Counting the levels of NeLi¹²⁺ under −8 at R = 2

An electron in ℝ³ has H = −½Δ − 10/r_A − 3/r_B in atomic units, with A and B fixed 2 apart. How many states, not counting spin, lie below E = −8?

Intervals for energies are rounded outwards (lower ends down, upper ends up). The percentage comes from the printed numbers.

The united atom, of charge 13, has n < 13/4 there, or 1 + 4 + 9 = 14 states. The classical phase space holds 7.82. None of this is a proof.

With ξ = (r_A+r_B)/2, η = (r_B−r_A)/2 and axial angular momentum ±m, 2r_Ar_B(H + 8) splits into
X = −∂(ξ²−1)∂ + m²/(ξ²−1) + 16(ξ²−1) − 26ξ and Y = −∂(1−η²)∂ + m²/(1−η²) + 16(1−η²) − 14η.
Its positive prefactor keeps the number of negative directions, so each pair of eigenvalues with αᵢ + βⱼ < 0 is one level under −8, whose united-atom name has l = j+m and n = i+l+1. On Laguerre and Legendre series X and Y are diagonal plus squares. Dropping all squares gives αᵢ ≥ 8(2i+m+1) − m²/4 − 33.3125 and βⱼ ≥ l(l+1) − 14. Keeping the squares among the first N and L coefficients raises these floors, and setting the other coefficients to zero gives ceilings. That brackets the number of levels at each m:
N | L | m=0 | m=1 | m≥2 | states | time
0 | 0 | 0–14 | 0–8 | 0–5 | 0–40 | 1 ms
2 | 3 | 4–11 | 1–4 | 0–1 | 6–21 | 6 ms
3 | 5 | 4–5 | 1–2 | 0 | 6–9 | 10 ms
4 | 7 | 4 | 1 | 0 | 6 | 10 ms

Here are the eigenvalues, each certified to a unit in its last place, and the last β with which each α has a negative sum. All of them grow with m, so the first empty m ends the list.
m = 0: α = −20.6, −6.7, 11.1, …; β = −5.3, 10.3, 18.0, 21.8, …. −20.6 pairs up to 18.0 (1sσ to 3dσ); −6.7 pairs up to −5.3 (2sσ).
m = 1: α = −14.9, 1.3, …; β = 3.5, 16.8, …. −14.9 pairs up to 3.5 (2pπ).
m = 2: α = −8.8, …; β = 12.5, …. No sum is negative.
That makes exactly 4 + 2×(1) = 6 states.

Compared with the united atom, 3sσ, 3pσ, 3pπ, 3dπ and 3dδ have risen above −8. The last level in is 3dσ, in [−9.70, −9.69], and the first out is 4fσ, in [−7.41, −7.40]. Phase space was 30% too high.

At R = 1, X's last terms become 4(ξ²−1) − 13ξ, and Y's 4(1−η²) − 7η.
m = 0: α = −12.10, −5.54, 4.35, …; β = −2.32, 5.31, 9.02, 14.48, …. −12.10 pairs up to 9.02 (1sσ to 3dσ); −5.54 pairs up to 5.31 (2sσ, 3pσ).
m = 1: α = −10.2, −1.5, …; β = 2.6, 8.9, 14.6, …. −10.2 pairs up to 8.9 (2pπ, 3dπ).
m = 2: α = −7.92, …; β = 8.06, …. No sum is negative.
That makes exactly 5 + 2×(2) = 9 states. From R = 2, the list gains 3dπ and 3pσ.

At R = 4, X's last terms become 64(ξ²−1) − 52ξ, and Y's 64(1−η²) − 28η.
m = 0: α = −38.4, −8.8, 24.9, …; β = −11.3, 20.3, 40.9, …. −38.4 pairs up to 20.3 (1sσ, 2pσ); −8.8 pairs up to −11.3 (2sσ).
m = 1: α = −24.7, 7.1, …; β = 5.5, 34.9, …. −24.7 pairs up to 5.5 (2pπ).
m = 2: α = −10.8, …; β = 22.4, …. No sum is negative.
That makes exactly 3 + 2×(1) = 5 states. From R = 2, the list loses 3dσ.